Bottom of the lowest band, from local energies, in an orthorhombic lattice with space group Pma2

A particle in the infinite continuum has H = −∇² + V, where

V = −0.2 C₁ − 0.2 C₂ − 0.2 C₃ + 0.3 C₄
C₁ = cos y
C₂ = cos z
C₃ = sin x sin y
C₄ = cos y sin z

The coordinates are the phases bᵢ·r of the cell's reciprocal basis, so ∇² = ∂x² + 0.75∂y² + 1.25∂z², with energies in units of ħ²b₁²/2m. Reciprocal vectors G = (h, j, l) have integer entries, and |G|² = h² + 0.75j² + 1.25l². Bound the least energy E₀, which is measured from V's mean.

Bounds are rounded outwards (lower ones down, upper ones up). Percentages come from the printed numbers.

Term by term V ≥ −(0.2×1 + 0.2×1 + 0.2×1 + 0.3×1) = −0.9, and subdividing the cell proves V ≥ v = −0.604. To improve on E₀ ≥ −0.604, write H = (∇ + ∇S)†·(∇ + ∇S) + ε, with S real and periodic. Here ε = V + ∇²S − |∇S|² is the local energy of exp(−S). The first term is nonnegative and annihilates exp(−S), so min ε ≤ E₀ ≤ max ε (Barta).

Build S from C₁, C₂, C₃ and C₄. Each symmetrized wave C below has −∇²C = tC, so its coefficient in ∇Cᵢ·∇Cⱼ is that in CᵢCⱼ times (tᵢ + tⱼ − t)/2.

wave | t | size at most
C₁ | 0.75 | 1
C₂ | 1.25 | 1
C₃ | 1.75 | 1
C₄ | 2 | 1
C₅ = sin z | 1.25 | 1
C₆ = cos y cos z | 2 | 1
C₇ = sin x sin y cos z | 3 | 1
C₈ = cos 2y | 3 | 1
C₉ = cos 2x | 4 | 1
C₁₀ = sin x sin 2y | 4 | 1
C₁₁ = cos 2y sin z | 4.25 | 1
C₁₂ = cos 2z | 5 | 1
C₁₃ = sin x sin 2y sin z | 5.25 | 1
C₁₄ = cos y sin 2z | 5.75 | 1
C₁₅ = cos 2x cos 2y | 7 | 1
C₁₆ = cos 2y cos 2z | 8 | 1

C₁² = 1/2 + (1/2) C₈, so |∇C₁|² = 3/8 − (3/8) C₈
C₁C₂ = C₆, so ∇C₁·∇C₂ = 0
C₁C₃ = (1/2) C₁₀, so ∇C₁·∇C₃ = −(3/8) C₁₀
C₁C₄ = (1/2) C₅ + (1/2) C₁₁, so ∇C₁·∇C₄ = (3/8) C₅ − (3/8) C₁₁
C₂² = 1/2 + (1/2) C₁₂, so |∇C₂|² = 5/8 − (5/8) C₁₂
C₂C₃ = C₇, so ∇C₂·∇C₃ = 0
C₂C₄ = (1/2) C₁₄, so ∇C₂·∇C₄ = −(5/8) C₁₄
C₃² = 1/4 − (1/4) C₈ − (1/4) C₉ + (1/4) C₁₅, so |∇C₃|² = 7/16 − (1/16) C₈ + (1/16) C₉ − (7/16) C₁₅
C₃C₄ = (1/2) C₁₃, so ∇C₃·∇C₄ = −(3/8) C₁₃
C₄² = 1/4 + (1/4) C₈ − (1/4) C₁₂ − (1/4) C₁₆, so |∇C₄|² = 1/2 + (1/8) C₈ + (1/8) C₁₂ + (1/2) C₁₆

For S = s₁C₁ + s₂C₂ + s₃C₃ + s₄C₄, ε has mean −0.375 s₁² − 0.625 s₂² − 0.4375 s₃² − 0.5 s₄², and its terms include C₁ times −0.2 − 0.75 s₁, C₂ times −0.2 − 1.25 s₂, C₃ times −0.2 − 1.75 s₃ and C₄ times 0.3 − 2 s₄.

The coefficients −4/15, −0.16, −4/35 and 0.15 would make ∇²S cancel V. Tuned for a term-by-term estimate, S = −0.26 C₁ − 0.16 C₂ − 0.11 C₃ + 0.15 C₄ gives
ε = −0.05789375 − 0.005 C₁ − 0.0075 C₃ + 0.02925 C₅ + 0.02329375 C₈ − 0.00075625 C₉ + 0.02145 C₁₀ − 0.02925 C₁₁ + 0.0131875 C₁₂ − 0.012375 C₁₃ − 0.03 C₁₄ + 0.00529375 C₁₅ − 0.01125 C₁₆.
The waves add up to at most 0.18861 in size, so E₀ ≥ −0.2466.

Tuned for the true minimum, S = −0.18 C₁ − 0.14 C₂ − 0.1 C₃ + 0.14 C₄ gives
ε = −0.038575 − 0.065 C₁ − 0.025 C₂ − 0.025 C₃ + 0.02 C₄ + 0.0189 C₅ + 0.010325 C₈ − 0.000625 C₉ + 0.0135 C₁₀ − 0.0189 C₁₁ + 0.0098 C₁₂ − 0.0105 C₁₃ − 0.0245 C₁₄ + 0.004375 C₁₅ − 0.0098 C₁₆.
At (π/2, π/2, 3π/2), ε ≈ −0.1263, and subdivision proves −0.1344 ≤ ε ≤ 0.101 everywhere.

Since min ε is concave in S, it can be maximized numerically, and then proved by subdivision. The listed waves join S in order of their terms' sizes in the last ε above. The shortfall is measured from the upper end of −0.05899 ≤ E₀ ≤ −0.05898, which Ritz's method and a Schur complement give in 616 fully symmetric functions (the ground state is positive, so it has that symmetry).

waves in S | rounded coefficients of C₁, C₂, C₃, C₄ | E₀ ≥ | relative shortfall | time
C₁, C₂, C₃ and C₄ | −0.19, −0.14, −0.10, 0.14 | −0.1314 | 123% | 95 ms
+ C₅, C₁₄ | −0.22, −0.15, −0.10, 0.14 | −0.0979 | 66% | 0.2 s
+ C₁₀, C₁₁, C₁₃ | −0.21, −0.15, −0.11, 0.14 | −0.0956 | 62% | 0.2 s
+ C₆, C₇, C₈, C₉, C₁₂, C₁₅, C₁₆ | −0.25, −0.15, −0.11, 0.14 | −0.0689 | 17% | 0.8 s
+ 16 more from the previous row's ε | −0.26, −0.15, −0.11, 0.15 | −0.0643 | 9.0% | 0.96 s

Second-order perturbation theory gives −0.2²×(1/2)/0.75 − 0.2²×(1/2)/1.25 − 0.2²×(1/4)/1.75 − 0.3²×(1/4)/2 ≈ −0.05963, which is provably too low, by about 1.1% of |E₀|.

Scale V by λ, and compare the first row's bound and relative shortfall with those of the Schur complement on the 7 functions of least t, which lowers λV among the rest to a floor proved afresh for each λ. Barta's bounds use the unrounded coefficients.

λ | E₀ at most | floor of λV | rounded coefficients in S | Barta | Schur
0.25 | −0.00372448 | −0.151 | −0.061, −0.039, −0.028, 0.038 | −0.01038 (179%) | −0.00372460 (0.0032%)
1 | −0.05898 | −0.604 | −0.19, −0.14, −0.10, 0.14 | −0.1314 (123%) | −0.05910 (0.20%)
4 | −0.796 | −2.42 | −0.45, −0.35, −0.31, 0.42 | −1.108 (39%) | −0.869 (9.2%)
16 | −5.94 | −9.66 | −0.96, −0.78, −0.75, 1.00 | −6.55 (10%) | −8.40 (41%)

Barta's bound is the higher only at λ = 16.